Consistent marginals for a spin-(1, ½, ½, ½) Heisenberg strip with four sites and one hexagon per cell

Each cell n ∈ ℤ has spins aₙ, bₙ, cₙ and dₙ of lengths 1, ½, ½ and ½ (ħ = 1), and

H = Σₙ [aₙ·bₙ + aₙ·cₙ + dₙ·aₙ₊₁ + bₙ·bₙ₊₁ + cₙ·dₙ].

Bound the ground-state energy per cell, e, by requiring a cluster's density matrix to look translation invariant.

Gaps and percentages come from the printed, rounded numbers.

On the consecutive sites a₁, b₁, c₁, d₁, a₂, b₂, c₂, d₂ (written a₁…d₂), sharing each term equally among its copies gives

K = (1/2) (a₁·b₁ + a₂·b₂ + a₁·c₁ + a₂·c₂ + c₁·d₁ + c₂·d₂) + d₁·a₂ + b₁·b₂,

whose translates add up to H. The lowest sectors of K begin at −3.2752 for total spin 0 (19 multiplets), −3.087 for 1 (43) and −2.444 for 2 (40). So e ≥ −3.276 (bounds are verified and rounded outwards). Averaged over translations, the true state has the same reduced density matrix (marginal) on a₁…d₁ and a₂…d₂, and minimizing ⟨K⟩ under that condition raises the bound to −3.170. To see what matters, each row below requires one more operator to have the same mean on all its copies in the cluster. Each was picked for its gain and simplicity, from up to 13 tried at that step.

operator | copies' means in the previous optimal density matrix | e ≥ | part of the full gain so far
cₙ·dₙ | −0.19, −0.59 | −3.182 | 89%
{bₙ·aₙ, aₙ·cₙ} (anticommutator) | 0.99, 0.76 | −3.171 | 99%

The multipliers of these conditions add terms that cancel between translates. Rounded, they give the certificate

K′ = 0.5 a₁·b₁ + 0.5 a₂·b₂ + 0.5 a₁·c₁ + 0.5 a₂·c₂ + d₁·a₂ + b₁·b₂ + 0.8 c₁·d₁ + 0.2 c₂·d₂ + 0.1 {b₁·a₁, a₁·c₁} − 0.1 {b₂·a₂, a₂·c₂}.

The lowest sectors of K′ begin at −3.171 for total spin 0, −3.122 for 1 and −2.593 for 2. So e ≥ −3.171. The full −3.170 uses all the conditions, in a separate certificate.

Matrix-product states of bond dimension χ give e ≤ −2.755 (χ = 2), −2.900 (χ = 4), −2.936 (χ = 8), −2.946 (χ = 16) and −2.948 (χ = 32). The best product state found has −2.000, so the correlation energy is about 0.948. The table's three lower bounds impose no condition, equal means for the terms of H, and equal marginals. The gap from the third to −2.948 is given relative to the correlation energy.

best cluster tried of each length | states | no condition | terms of H | marginals | gap | time
b₁…c₂ | 96 | −3.299 | −3.299 | −3.287 | 36% | 0.1 s
b₁…d₂ | 192 | −3.180 | −3.180 | −3.170 | 23% | 0.1 s
a₁…d₂ | 576 | −3.276 | −3.170 | −3.170 | 23% | 0.2 s
b₁…b₃ | 1152 | −3.223 | −3.046 | −3.038 | 9.5% | 0.4 s
b₁…c₃ | 2304 | −3.078 | −3.023 | −3.012 | 6.8% | 1 s
b₁…d₃ | 4608 | −3.088 | −3.023 | −3.010 | 6.5% | 7 s

Hence −3.010 ≤ e ≤ −2.948. The lower bound comes from the marginals on b₁…d₃, by a separate certificate that is not printed. On b₁…d₃, operators outside H close 17% of the gap left at −3.023.

uncertified mean | optimum on 8 spins | on 11 | trial state
aₙ·bₙ | −0.616 | −0.726 | −0.730
aₙ·cₙ | −0.848 | −0.820 | −0.807
dₙ·aₙ₊₁ | −0.848 | −0.802 | −0.807
bₙ·bₙ₊₁ | −0.528 | −0.326 | −0.285
cₙ·dₙ | −0.328 | −0.336 | −0.320
{bₙ·aₙ, aₙ·cₙ} | 0.831 | 0.982 | 0.958

The optimum has entropy under 0.01 bits on a₁…d₂ but 2.36 on a₁…d₁, a drop that no translation-invariant state can have. On b₁…d₃ the drop is 0.93 bits.